Lehmann's bounds on three ¹A₁ levels of BH₂⁵⁺ (isosceles triangle with apex angle 90°, R = 1 bohr)

Two electrons move in the continuum around fixed nuclei: H(1) and H(2) are each a distance R from B, at an angle of 90°, where R = 1. In atomic units Ĥ = h₁ + h₂ + 1/r₁₂, with h = −∇²/2 − 1/r_H(1) − 5/r_B − 1/r_H(2). Energies omit the nuclear repulsion, 2·5/1 + 1/1.414 ≈ 10.707. The point group is C2v, with H(1) at (0, 0.71, −0.51), B at (0, 0, 0.20) and H(2) at (0, −0.71, −0.51). In the sector ¹A₁ (totally symmetric), the levels are E₀ ≤ E₁ ≤ …, with each multiplet counted once. Enclose the lowest few together.

Energy bounds are rounded outwards (lower ones and ρ down, upper ones up), and certified gaps are rounded up. Heights above E₀ and their percentages come from the printed bounds.

The states of h below −1.19 are counted by the eigenvalues above 1 of its Birman–Schwinger kernel. Expanding that in 1950 Sturmians, with a bound on the rest, shows that eigenvalue number 31 is at most 0.927, so there are only 30: 13×a₁ + 7×b₂ + 7×b₁ + 3×a₂. Gaussian orbitals |i⟩ approximate those, and 3×b₁ + 3×b₂ + 6×a₁ + a₂ more allow for correlation. Bounds on their residuals prove h ≥ Σ eᵢ|i⟩⟨i| − 1.19(1 − P), where P projects on all 43. These are the main ones used below, with their radius about the centre of charge, their mean inverse distance from each kind of centre (which shows where they sit) and their e:

orbital | √⟨r²⟩ | ⟨1/r_H(1)⟩ | ⟨1/r_B⟩ | e
1a₁ | 0.396 | 1.01 | 5.00 | −14.510
2a₁ | 0.940 | 1.33 | 1.39 | −5.583
3a₁ | 1.2 | 0.69 | 1.35 | −4.448
4a₁ | 1.7 | 0.76 | 0.74 | −2.732
5a₁ | 1.7 | 0.73 | 0.77 | −2.648
6a₁ | 2.0 | 0.62 | 0.68 | −2.517
7a₁ | 2.5 | 0.42 | 0.64 | −2.181

Without repulsion a configuration has its bare energy, the sum of its e. A state with an electron outside P is only known to lie above −14.510 − 1.19 = −15.700, a ceiling on every bound from these orbitals. Bazley's projection restores part of the repulsion: by Cauchy–Schwarz, 1/r₁₂ is at least the operator that is (Q r₁₂ Q)⁻¹ on a set Q of configurations and 0 elsewhere, so that replacement lowers every level.

Alone in Q, a configuration is lifted by 1/⟨r₁₂⟩, which is less than its true ⟨1/r₁₂⟩, while the others stay at their bare energies. The lowest few are:

sector | configuration | bare | ⟨r₁₂⟩ | bare + 1/⟨r₁₂⟩ | ⟨1/r₁₂⟩
¹A₁ | (1a₁)² | −14.510 − 14.510 = −29.020 | 0.4381 | −26.74 | 3.12
¹A₁ | 1a₁ 2a₁ | −14.510 − 5.583 = −20.093 | 0.9890 | −19.08 | 1.37
¹A₁ | 1a₁ 3a₁ | −14.510 − 4.448 = −18.958 | 1.067 | −18.02 | 1.31
¹A₁ | 1a₁ 4a₁ | −14.510 − 2.732 = −17.242 | 1.701 | −16.65 | 0.747
¹A₁ | 1a₁ 5a₁ | −14.510 − 2.648 = −17.158 | 1.665 | −16.56 | 0.763
¹A₁ | 1a₁ 6a₁ | −14.510 − 2.517 = −17.027 | 1.908 | −16.50 | 0.667
¹A₁ | 1a₁ 7a₁ | −14.510 − 2.181 = −16.691 | 2.266 | −16.25 | 0.630

That projection supplies a ρ ≤ Eₙ. Take the lowest n Ritz functions ψ of K correlated Gaussians, with upper bounds λ and residuals r = (Ĥ − λ)ψ. If their matrix of (Ĥ − x)(Ĥ − ρ) has k negative eigenvalues, then at least k levels lie between x and ρ, so Eₙ₋ₖ > x. That is Lehmann's bound. Even with half its kinetic energy, h is certified to stay above −29. So with T the electrons' kinetic energy and any s > 0, Ĥ + c ≥ (T + s)/2 for c = 58 + s/2. Dividing the product by Ĥ + c gives a weighted bound, in which (ρ + c)μ takes the place of ‖r‖² when x is near λ, for a certified μ ≥ 2⟨r|(T + s)⁻¹|r⟩. For comparison, "one by one" estimates the gap from applying that to single functions from the top down, each taking as its ρ the better of the result for the level above and Bazley's bound on it.

¹A₁ has 19·20/2 (a₁⊗a₁) + 10·11/2 (b₂⊗b₂) + 10·11/2 (b₁⊗b₁) + 4·5/2 (a₂⊗a₂) = 310 configurations. With Q made from the lowest orbitals:

orbitals | size of Q | E₀ ≥ | E₁ ≥ | E₂ ≥ | E₃ ≥
1 | 1 | −26.738 | −20.093 | −18.958 | −17.242
2 | 3 | −26.695 | −19.054 | −18.958 | −17.242
3 | 4 | −26.692 | −19.050 | −18.958 | −17.242
4 | 5 | −26.689 | −19.048 | −18.958 | −17.242
6 | 10 | −26.648 | −19.045 | −17.979 | −17.242
9 | 21 | −26.640 | −19.014 | −17.976 | −17.027
13 | 34 | −26.632 | −18.998 | −17.974 | −16.691
30 | 153 | −26.610 | −18.983 | −17.923 | −16.617
36 | 223 | −26.536 | −18.935 | −17.873 | −16.590
43 | 310 | −26.276 | −18.866 | −17.801 | −16.569

Take n = 3, ρ = −16.569, s = 20 and c = 68. In brackets is each Ritz value's gap to its weighted lower bound, with both rounded outwards:

K | λ₀ | λ₁ | λ₂ | seconds
12 | −25.989 (1.096) | −18.625 (8.052) | −17.626 (6.710) | 0.8
24 | −26.040 (0.130) | −18.774 (1.341) | −17.737 (1.556) | 2.0
48 | −26.048 (0.026) | −18.806 (0.209) | −17.760 (0.276) | 5.3
96 | −26.0505 (0.0023) | −18.810 (0.020) | −17.763 (0.033) | 15
192 | −26.05067 (0.00040) | −18.8105 (0.0026) | −17.7636 (0.0049) | 50
384 | −26.050696 (0.000029) | −18.81058 (0.00044) | −17.76366 (0.00080) | 190

At K = 384, the certified gaps compare with the estimates from the matrix's diagonal alone:

level | ‖r‖²/(ρ − λ) | unweighted gap | μ(ρ + c)/(ρ − λ) | weighted gap | one by one
E₀ | 3.09/9.481696 ≈ 0.33 | 0.33 | 5.24×10⁻⁶·51.431/9.481696 ≈ 2.8×10⁻⁵ | 0.000029 | 3.6×10⁻⁵
E₁ | 3.03/2.24158 ≈ 1.4 | 1.5 | 1.89×10⁻⁵·51.431/2.24158 ≈ 0.00043 | 0.00044 | 0.00091
E₂ | 2.92/1.19466 ≈ 2.4 | 2.4 | 1.84×10⁻⁵·51.431/1.19466 ≈ 0.00079 | 0.00080 | 0.00079

level | leading configurations (uncertified) | best enclosure | height above E₀
E₀ | (1a₁)² 98% | [−26.050725, −26.050696] | —
E₁ | 1a₁ 2a₁ 96% | [−18.81102, −18.81058] | [7.239676, 7.240145] (±0.0032%)
E₂ | 1a₁ 3a₁ 95% | [−17.76446, −17.76366] | [8.286236, 8.287065] (±0.0050%)